Closed walks for free fermions on an infinite decorated chain of four sites per cell

Each site has one fermion mode, and the number of particles is free. H is the sum of h over all shifts of the site numbers by multiples of 4. Enclose the ground-state energy per cell, e₀, for
  (a) h = (−c₁†c₄ − c₂†c₄ − c₃†c₄ − c₃†c₅ − c₃†c₇ − c₄†c₅ + h.c.)
  (b) h = (−c₁†c₄ − 2c₂†c₄ − c₃†c₄ − c₃†c₅ − c₃†c₇ − 2c₄†c₅ + h.c.)
  (c) h = (−c₁†c₄ − 2c₂†c₄ − c₃†c₄ − c₃†c₅ − c₃†c₇ − c₄†c₅ + h.c.) + c₁†c₁ + c₃†c₃ + c₄†c₄

Bounds, including intermediate ones, are rounded outwards (lower ones down, upper ones up). Percentages come from the rounded numbers as printed.

(a) Let T be the one-particle matrix, with traces per cell. Filling its negative levels gives e₀ = (tr T − S)/2, with S = tr |T|. S is bounded through the traces of powers of T, which are sums over closed walks. Here tr T = 0. Applied to each site's unit vector, T, T² and T³ give the nonzero amplitudes (with × marking repeats)
  site 1: {−1 ×3}, {1 ×7, 2, 3}, {−7 ×2, −6, −2 ×7, −1 ×3}
  site 2: {−1}, {1 ×4}, {−4, −2, −1 ×5}
  site 3: {−1 ×4}, {1 ×7, 2 ×2, 4}, {−8 ×3, −7, −2 ×8, −1 ×6}
  site 4: {−1 ×4}, {1 ×5, 2, 4}, {−8, −7, −6, −4, −2 ×7, −1 ×4}
Their squared norms add up to tr T² = 3 + 1 + 4 + 4 = 12, tr T⁴ = 20 + 4 + 31 + 25 = 80 and tr T⁶ = 165 + 25 + 279 + 197 = 666. By Hölder's inequality, √((tr T²)³/tr T⁴) ≤ S ≤ √(n tr T²) for n sites. That is √(12³/80) ≤ S ≤ √(4·12), or 4.6475 ≤ S ≤ 6.9283.

By the rows' sums of absolute values, every level has a size x between 0 and 4. Sum over the levels a polynomial that is nonnegative there, and whose only odd power is x:
  (2x − 3)²(4 − x)(x + 7) = −4x⁴ + 139x² − 363x + 252, so S ≤ (−4·80 + 139·12 + 252·4)/363 = 2356/363 ≤ 6.4904
  (x² − 4x + 3)²(x² + 8x + 19) = x⁶ − 23x⁴ + 235x² − 384x + 171, so S ≤ (666 − 23·80 + 235·12 + 171·4)/384 = 1165/192 ≤ 6.0678
  x(2x − 5)²(4 − x)(36x² + 324x + 845) = −144x⁶ + 4504x⁴ − 56325x² + 84500x, so S ≥ (144·666 − 4504·80 + 56325·12)/84500 ≥ 4.8696
Finally, e₀ = −S/2.

Hence −3.0339 ≤ e₀ ≤ −2.4348, a gap of 25% of the upper bound's depth below the spectrum's mean (at 0). A grid of wavevectors gives −2.832 (uncertified).

(b) Here tr T = 0. Applied to each site's unit vector, T, T² and T³ give the nonzero amplitudes
  site 1: {−2, −1 ×2}, {1 ×2, 2 ×5, 4, 6}, {−24, −16, −10, −5, −4 ×3, −2 ×5, −1}
  site 2: {−2}, {2 ×2, 4 ×2}, {−20, −4 ×4, −2 ×2}
  site 3: {−1 ×4}, {1 ×4, 2 ×5, 4}, {−14, −10, −8 ×2, −4 ×7, −2 ×3, −1 ×4}
  site 4: {−2 ×2, −1 ×2}, {1 ×2, 2 ×4, 10}, {−24, −20, −16, −14, −5, −4 ×5, −2 ×4, −1}
So tr T² = 6 + 4 + 4 + 10 = 24, tr T⁴ = 74 + 40 + 40 + 118 = 272 and tr T⁶ = 1026 + 472 + 552 + 1550 = 3600. By Hölder's inequality, √(24³/272) ≤ S ≤ √(4·24), or 7.1290 ≤ S ≤ 9.7980.

Now x ≤ 6:
  (x − 2)²(6 − x)(x + 10) = −x⁴ + 72x² − 256x + 240, so S ≤ (−272 + 72·24 + 240·4)/256 = 151/16 = 9.4375
  (x² − 5x + 5)²(x² + 10x + 30) = x⁶ − 35x⁴ + 575x² − 1250x + 750, so S ≤ (3600 − 35·272 + 575·24 + 750·4)/1250 = 8.704
  x(x − 3)²(6 − x)(2x² + 24x + 81) = −2x⁶ + 117x⁴ − 2349x² + 4374x, so S ≥ (2·3600 − 117·272 + 2349·24)/4374 = 196/27 ≥ 7.2592
Finally, e₀ = −S/2.

Hence −4.352 ≤ e₀ ≤ −3.6296, a gap of 20% of the upper bound's depth below the spectrum's mean (at 0). A grid of wavevectors gives −4.096.

(c) Here tr T = 3. Applied to each site's unit vector, T, T² and T³ give the nonzero amplitudes
  site 1: {−1 ×3, 1}, {−2, −1 ×2, 1 ×3, 2 ×3, 4}, {−13, −9, −7, −2 ×2, −1 ×2, 1 ×3, 2, 4 ×2, 8}
  site 2: {−2}, {−2, 2 ×3, 4}, {−16, −4, −2 ×3, 2 ×2, 4 ×2}
  site 3: {−1 ×4, 1}, {−2 ×2, −1 ×2, 1 ×4, 2 ×3, 5}, {−11 ×3, −7, −4, −2 ×3, −1 ×4, 1 ×2, 2, 3 ×2, 4 ×2, 11}
  site 4: {−2, −1 ×3, 1}, {−2 ×2, −1 ×2, 1 ×3, 2, 8}, {−16, −13, −11, −9, −2 ×4, −1 ×2, 1 ×3, 4, 16}
So tr T² = 4 + 4 + 5 + 8 = 21, tr T⁴ = 37 + 32 + 51 + 81 = 201 and tr T⁶ = 412 + 324 + 621 + 920 = 2277. By Hölder's inequality, √(21³/201) ≤ S ≤ √(4·21), or 6.7878 ≤ S ≤ 9.1652.

Now x ≤ 6:
  (x − 2)²(6 − x)(x + 10) = −x⁴ + 72x² − 256x + 240, so S ≤ (−201 + 72·21 + 240·4)/256 = 2271/256 ≤ 8.8711
  (x² − 5x + 5)²(x² + 10x + 30) = x⁶ − 35x⁴ + 575x² − 1250x + 750, so S ≤ (2277 − 35·201 + 575·21 + 750·4)/1250 = 8.2536
  x(x − 3)²(6 − x)(2x² + 24x + 81) = −2x⁶ + 117x⁴ − 2349x² + 4374x, so S ≥ (2·2277 − 117·201 + 2349·21)/4374 = 1687/243 ≥ 6.9423
Finally, e₀ = (3 − S)/2.

Hence −2.6268 ≤ e₀ ≤ −1.9711, a gap of 19% of the upper bound's depth below the spectrum's mean (at 3/2). A grid of wavevectors gives −2.437.